Ising model on the rectangular lattice, with J₁, J₂, J₃, J₅, J₆ and h

The infinite rectangular lattice consists of the integer points (x, y), with metric R² = x² + 2y². Each site has a spin σ = ±1, and H = Σ J σᵢσⱼ − Σ h σᵢ, counting each pair once, with couplings labelled by symmetry class.

class | R² | example | pairs per site
1 | 1 | (0,0) to (1,0) | 1
2 | 2 | (0,0) to (0,1) | 1
3 | 3 | (0,0) to (1,1) | 2
5 | 6 | (0,0) to (2,1) | 2
6 | 8 | (0,0) to (0,2) | 1

Bound the ground-state energy per site, E₀, for (J₁, J₂, J₃, J₅, J₆, h) = (12, 9, −7, −13, 2, 8), (8, −8, 3, 8, 2, 4), (−8, 4, −5, 1, 3, 1), (4, 1, −3, 1, 1, 3), (3, 1, 1, 1, 1, 4), (4, 1, 1, 1, −1, 13), (4, 1, 1, −1, −1, 12), (8, 4, 4, 1, 1, 19) and (5, −1, 3, 3, 2, 30).

With spatial averages M = ⟨σ⟩ and C = ⟨σᵢσⱼ⟩, the energy per site is E = J₁C₁ + J₂C₂ + 2J₃C₃ + 2J₅C₅ + J₆C₆ − hM. An inequality that holds in every state of a small cluster can be averaged over all the cluster's symmetry images. That makes it a linear constraint on these moments in any configuration, periodic or not. Below, a, b, c, … are the values on a cluster's sites, in order, and brackets give the classes of their pairs. Each step adds a constraint that the last optimum violates, and minimizes E again. The steps were picked from a wider search, with the final certificate known.

For (12, 9, −7, −13, 2, 8), E = −8M + 12C₁ + 9C₂ − 14C₃ − 26C₅ + 2C₆. Term by term, E ≥ −71 at the moments (M, C₁, C₂, C₃, C₅, C₆) = (1, −1, −1, 1, 1, −1).
On the pair a (0,0), b (0,1) [in class 2], L₁ = ⟨(1−a)(1−b)⟩ = 1 − 2M + C₂ ≥ 0. It was −2 at the last optimum; now linear programming gives E ≥ −63 at (0, −1, −1, 1, 1, −1).
On the triangle a (0,0), b (1,0), c (2,1) [ab in class 1; bc in 3; ac in 5], ⟨(a+b−c)²⟩ = 3 + 2C₁ − 2C₃ − 2C₅ ≥ 1, as the sum is odd, so L₂ = 1 + C₁ − C₃ − C₅ ≥ 0. It was −2; now E ≥ −39 at (0, 1, −1, 1, 1, −1).
On (0,0), (0,1), (0,2) [ab, bc in 2; ac in 6], (a+b+c)² ≥ 1 gives L₃ = 1 + 2C₂ + C₆ ≥ 0. It was −2; now E ≥ −35 at (0, 1, −1, 1, 1, 1).
On (0,0), (1,0), (0,1) [ab in 1; ac in 2; bc in 3], (a−b+c)² ≥ 1 gives L₄ = 1 − C₁ + C₂ − C₃ ≥ 0. It was −2; now E ≥ −33 at (1/2, 1/2, 0, 1/2, 1, −1).
The certificate is E + 33 = 4L₁ + 13L₂ + 2L₃ + L₄ + 13(1 − C₅), in which no term is negative. From above, a search of periodic cells suggests σ = −1 only where x + 2y ≡ 0, 1 mod 4 (4-site cell). Per cell 2 of 4, 4 of 4, 4 of 8, 0 of 8 and 0 of 4 pairs are antiparallel, and the moments are (0, 0, −1, 0, 1, 1), so E₀ = −33.
Relative to the ordering energy (a uniformly random configuration’s energy minus this one’s), 33, the gap went 115%, 91%, 18%, 6.1%, 0, and dropping one constraint reopens it to 24% (L₁), 79% (L₂), 12% (L₃) or 6.1% (L₄). The simpler choice of σ = +1 everywhere has moments (1, 1, 1, 1, 1, 1), so the certificate's nonzero term is L₃ = 4, and it lies 2·4 = 8 above the lower bound.

For (8, −8, 3, 8, 2, 4), E = −4M + 8C₁ − 8C₂ + 6C₃ + 16C₅ + 2C₆. With L₁ to L₄, E ≥ −44 at (1, −1, 1, −1, −1, −1).
On (0,0), (2,1) [in class 5], L₅ = ⟨(1−a)(1−b)⟩ = 1 − 2M + C₅ ≥ 0. It was −2; now E ≥ −40 at (0, −1, 1, −1, −1, −1).
On the sites of L₂, (a+b+c)² ≥ 1 gives L₆ = 1 + C₁ + C₃ + C₅ ≥ 0. It was −2; now E ≥ −28 at (0, −1, 1, 1, −1, −1).
On the sites of L₃, (a−b+c)² ≥ 1 gives L₇ = 1 − 2C₂ + C₆ ≥ 0. It was −2; now E ≥ −24 at (0, −1, 1, 1, −1, 1).
On the sites of L₄, (a+b−c)² ≥ 1 gives L₈ = 1 + C₁ − C₂ − C₃ ≥ 0. It was −2; now E ≥ −22 at (0, 0, 1, 0, −1, 1).
The certificate is E + 22 = 2L₅ + 7L₆ + 2L₇ + L₈ + 3(1 − C₂) + 7(1 + C₅). Take σ = −1 only where x ≡ 0, 1 mod 4 (4-site cell). Per cell 2 of 4, 0 of 4, 4 of 8, 8 of 8 and 0 of 4 pairs are antiparallel, which matches the optimum, so E₀ = −22.
Relative to the ordering energy, 22, the gap went 100%, 82%, 27%, 9.1%, 0, and dropping one constraint reopens it to 18% (L₅), 64% (L₆), 18% (L₇) or 9.1% (L₈). For general couplings the multipliers are h/2 on L₅, (J₁ + 2J₃)/2 on L₆, J₆ on L₇, (J₁ − 2J₃)/2 on L₈, (2J₃ − J₁ − 2J₂ − 4J₆)/2 on (1 − C₂) and (4J₅ − J₁ − 2J₃ − h)/2 on (1 + C₅). Varying h alone, the proof holds for 0 ≤ h ≤ 18. Above 18 the structure is beaten by σ = −1 only where x ≡ 0 mod 3 (3-site cell), with moments (1/3, −1/3, 1, −1/3, −1/3, 1).

For (−8, 4, −5, 1, 3, 1), E = −M − 8C₁ + 4C₂ − 10C₃ + 2C₅ + 3C₆. With L₁ to L₈, E ≥ −15 at (0, 0, 0, 1, −1, −1).
On (0,0), (1,1), (0,2) [ab, bc in 3; ac in 6], (a−b+c)² ≥ 1 gives L₉ = 1 − 2C₃ + C₆ ≥ 0. It was −2; now E ≥ −13 at (0, 1, 0, 0, −1, −1).
On the sites of L₂, (a−b+c)² ≥ 1 gives L₁₀ = 1 − C₁ − C₃ + C₅ ≥ 0. It was −1; now E ≥ −23/2 at (1/2, 1, 0, 0, 0, −1).
On (0,0), (0,2) [in class 6], L₁₁ = ⟨(1−a)(1−b)⟩ = 1 − 2M + C₆ ≥ 0. It was −1; now E ≥ −11 at (0, 1, 0, 0, 0, −1).
The certificate is E + 11 = 4L₄ + 2L₉ + 2L₁₀ + (1/2)L₁₁ + 2(1 − C₁) + (1/2)(1 + C₆). Take σ = −1 only where y ≡ 0, 1 mod 4 (4-site cell). Per cell 0 of 4, 2 of 4, 4 of 8, 4 of 8 and 4 of 4 pairs are antiparallel, which matches the optimum, so E₀ = −11.
Relative to the ordering energy, 11, the gap went 36%, 18%, 4.5%, 0, and dropping one constraint reopens it to 55% (L₄), 18% (L₉), 18% (L₁₀) or 4.5% (L₁₁). For general couplings the multipliers are J₂ on L₄, (−J₂ − 2J₃ − 2J₅)/2 on L₉, 2J₅ on L₁₀, h/2 on L₁₁, −J₁ − J₂ − 2J₅ on (1 − C₁) and (J₂ + 2J₃ + 2J₅ + 2J₆ − h)/2 on (1 + C₆). Varying h alone, the proof holds for 0 ≤ h ≤ 2. Above 2 the structure is beaten by σ = +1 everywhere, with moments (1, 1, 1, 1, 1, 1).

For (4, 1, −3, 1, 1, 3), E = −3M + 4C₁ + C₂ − 6C₃ + 2C₅ + C₆. With L₁ to L₁₁, E ≥ −12 at (0, −1, −1, 1, −1, 1).
The certificate is E + 12 = (1/2)L₃ + (3/2)L₅ + (1/2)L₉ + 4(1 + C₁) + 5(1 − C₃) + (1/2)(1 + C₅). Take σ = −1 only where x + y ≡ 0 mod 2 (2-site cell). Per cell 2 of 2, 2 of 2, 0 of 4, 4 of 4 and 0 of 2 pairs are antiparallel, which matches the optimum, so E₀ = −12.
As C₆ = 1 + L₉ − 2(1 − C₃), and C₆ ≤ 1 always, any configuration within ε of E₀ has 1 − (2/5)ε ≤ C₆ ≤ 1.

For (3, 1, 1, 1, 1, 4), E = −4M + 3C₁ + C₂ + 2C₃ + 2C₅ + C₆. With L₁ to L₁₁, E ≥ −5 at (1, −1, 1, −1, 1, 1).
On (0,0), (1,0) [in class 1], L₁₂ = ⟨(1−a)(1−b)⟩ = 1 − 2M + C₁ ≥ 0. It was −2; now E ≥ −13/3 at (1/3, −1/3, −1/3, −1, 1/3, −1/3).
On the sites of L₄, (a+b+c)² ≥ 1 gives L₁₃ = 1 + C₁ + C₂ + C₃ ≥ 0. It was −2/3, but (1/3, −1/3, −1/3, −1/3, −1/3, −1/3) still reaches −13/3.
On the rectangle a (0,0), b (1,0), c (0,1), d (1,1) [ab, cd in 1; ac, bd in 2; ad, bc in 3], ⟨(a+b+c+d−1)²⟩ = 5 − 8M + 4C₁ + 4C₂ + 4C₃ ≥ 1, so L₁₄ = 1 − 2M + C₁ + C₂ + C₃ ≥ 0. It was −2/3; now E ≥ −21/5 at (1/5, −3/5, −1/5, 1/5, −3/5, −3/5).
On (0,0), (2,1), (0,2) [ab, bc in 5; ac in 6], (a+b+c)² ≥ 1 gives L₁₅ = 1 + 2C₅ + C₆ ≥ 0. It was −4/5; now E ≥ −4 at (0, −1, 0, 0, 0, −1).
The certificate is E + 4 = (1/2)L₆ + (1/4)L₇ + (1/2)L₈ + 2L₁₄ + (3/4)L₁₅. Take σ = −1 only where 2x + y ≡ 0, 1 mod 4 (4-site cell). Per cell 4 of 4, 2 of 4, 4 of 8, 4 of 8 and 4 of 4 pairs are antiparallel, which matches the optimum, so E₀ = −4.
Relative to the ordering energy, 4, the gap went 25%, 8.3%, 8.3%, 5.0%, 0, and dropping one constraint reopens it to 25% (L₆), 8.3% (L₁₄) or 5.0% (L₁₅). Dropping just L₇ or L₈ costs nothing. The simpler choice of σ = −1 only where x + y ≡ 0 mod 2 (2-site cell) has moments (0, −1, −1, 1, −1, 1), so the certificate's nonzero term is L₇ = 4, and it lies (1/4)·4 = 1 above the lower bound.

For (4, 1, 1, 1, −1, 13), E = −13M + 4C₁ + C₂ + 2C₃ + 2C₅ − C₆. With L₁ to L₁₅, E ≥ −9 at (1, 1, 1, −1, 1, 1).
On (0,0), (1,1) [in class 3], L₁₆ = ⟨(1−a)(1−b)⟩ = 1 − 2M + C₃ ≥ 0. It was −2; now E ≥ −23/3 at (1/3, −1/3, 1/3, −1/3, −1/3, 1).
On the parallelogram a (−1,0), b (0,0), c (0,1), d (1,1) [ab, cd in 1; bc in 2; ac, bd in 3; ad in 5], ⟨(a+b+c+d−1)²⟩ = 5 − 8M + 4C₁ + 2C₂ + 4C₃ + 2C₅ ≥ 1, so L₁₇ = 2 − 4M + 2C₁ + C₂ + 2C₃ + C₅ ≥ 0. It was −2/3; now E ≥ −15/2 at (1/2, 0, 0, 0, 0, 1).
The certificate is E + 15/2 = (7/4)L₅ + (11/4)L₁₂ + (3/4)L₁₄ + (3/4)L₁₆ + (1/4)L₁₇ + (1 − C₆). Take σ = −1 only at (0,0), with periods (2,0), (0,2) (4-site cell). Per cell 2 of 4, 2 of 4, 4 of 8, 4 of 8 and 0 of 4 pairs are antiparallel, which matches the optimum, so E₀ = −15/2.
Relative to the ordering energy, 15/2, the gap went 20%, 2.2%, 0, and dropping one constraint reopens it to 15% (L₅), 24% (L₁₂), 20% (L₁₆) or 2.2% (L₁₇). Dropping just L₁₄ costs nothing. For general couplings the multipliers are (2J₂ + 4J₅ + h − 2J₁ − 4J₃)/4 on L₅, (2J₁ − 2J₂ − 4J₃ − 4J₅ + h)/4 on L₁₂, (6J₂ + h − 2J₁ − 4J₃ − 4J₅)/4 on L₁₄, (4J₃ + h − 2J₁ − 2J₂ − 4J₅)/4 on L₁₆, (2J₁ − 2J₂ + 4J₃ + 4J₅ − h)/4 on L₁₇ and −J₆ on (1 − C₆). Varying h alone, the proof holds for 10 ≤ h ≤ 14. Below 10 the structure is beaten by σ = −1 only where x + y ≡ 0 mod 2 (2-site cell), with moments (0, −1, −1, 1, −1, 1).

For (4, 1, 1, −1, −1, 12), E = −12M + 4C₁ + C₂ + 2C₃ − 2C₅ − C₆. With L₁ to L₁₇, E ≥ −9 at (1/2, 0, 0, 0, 1, 1).
The certificate is E + 9 = (1/2)L₁ + (7/2)L₁₂ + (1/2)L₁₄ + (3/2)L₁₆ + 2(1 − C₅) + (1 − C₆). Take σ = −1 only where x + 2y ≡ 0 mod 4 (4-site cell). Per cell 2 of 4, 2 of 4, 4 of 8, 0 of 8 and 0 of 4 pairs are antiparallel, which matches the optimum, so E₀ = −9.
Relative to the ordering energy, 9, dropping one constraint reopens the gap to 3.7% (L₁), 11% (L₁₂), 3.7% (L₁₄) or 33% (L₁₆). As C₁ = −(1/2)L₁ + (1/2)L₁₂ + (1/2)L₁₄ − (1/2)L₁₆, any configuration within ε of E₀ has −ε ≤ C₁ ≤ ε.

For (8, 4, 4, 1, 1, 19), E = −19M + 8C₁ + 4C₂ + 8C₃ + 2C₅ + C₆. With L₁ to L₁₇, E ≥ −10 at (1/3, −1/3, 1/3, −1/3, 1/3, −1/3).
The certificate is E + 10 = (1/2)L₇ + (1/2)L₁₁ + L₁₂ + 3L₁₄ + L₁₆ + 2L₁₇. Take σ = −1 only where 3x + y ≡ 0, 1 mod 6 (6-site cell). Per cell 4 of 6, 2 of 6, 8 of 12, 4 of 12 and 4 of 6 pairs are antiparallel, which matches the optimum, so E₀ = −10.
Relative to the ordering energy, 10, dropping one constraint reopens the gap to 10% (L₇), 5.0% (L₁₁), 5.0% (L₁₂), 13% (L₁₄), 20% (L₁₆) or 13% (L₁₇). The simpler choice of σ = −1 only where 2x + y ≡ 0 mod 4 (4-site cell) has moments (1/2, 0, 0, 0, 0, 0), so the certificate's nonzero term is L₇ = 1, and it lies (1/2)·1 = 1/2 above the lower bound.

For (5, −1, 3, 3, 2, 30), E = −30M + 5C₁ − C₂ + 6C₃ + 6C₅ + 2C₆. With L₁ to L₁₇, E ≥ −16 at (3/7, −1/7, 3/7, −1/7, −1/7, −1/7).
On a (0,−1), b (1,0), c (2,0), d (0,1) [bc in 1; ab, bd in 3; ac, cd in 5; ad in 6], ⟨(a+b+c+d−1)²⟩ = 5 − 8M + 2C₁ + 4C₃ + 4C₅ + 2C₆ ≥ 1, so L₁₈ = 2 − 4M + C₁ + 2C₃ + 2C₅ + C₆ ≥ 0. It was −4/7; now E ≥ −31/2 at (1/2, 0, 1/2, 0, 0, 0).
On a (0,0), b (1,0), c (2,0), d (0,1), e (1,1), f (2,1), g (0,2), add these lines, whose means follow the arrows:
  −3(b + c + e + g) − 4(a + f) → −20M
  ab + bc + ef → 3C₁
  be + cf − ad − 2dg → −C₂
  ae + bd + bf + ce + eg → 5C₃
  2(af + fg) + cd → 5C₅
  2ag → 2C₆
  ac − df → 0, in a further class 4, with R² = 4
Over 2⁷ states the least sum is −10, so L₁₉ = 10 − 20M + 3C₁ − C₂ + 5C₃ + 5C₅ + 2C₆ ≥ 0. It was −1/2; now E ≥ −136/9 at (5/9, 1/9, 5/9, 1/9, 1/9, 1/9).
The certificate is E + 136/9 = (19/9)L₅ + (1/9)L₇ + (1/3)L₁₁ + (8/3)L₁₂ + (19/9)L₁₆ + (7/9)L₁₉. Take σ = −1 only where 3x − y ≡ 0, 1 mod 9 (9-site cell). Per cell 4 of 9, 2 of 9, 8 of 18, 8 of 18 and 4 of 9 pairs are antiparallel, which matches the optimum, so E₀ = −136/9.
Relative to the ordering energy, 136/9, the gap went 5.9%, 2.6%, 0, and dropping one constraint reopens it to 5.9% (L₅), 0.59% (L₇), 1.5% (L₁₁), 10% (L₁₂), 11% (L₁₆) or 2.6% (L₁₉). As C₃ = 1/9 − (10/9)L₅ − (1/9)L₇ − (1/3)L₁₁ − (2/3)L₁₂ − (1/9)L₁₆ + (2/9)L₁₉, any configuration within ε of E₀ has 1/9 − ε ≤ C₃ ≤ 1/9 + (2/7)ε.

The searches whose results were kept took 0.6 s.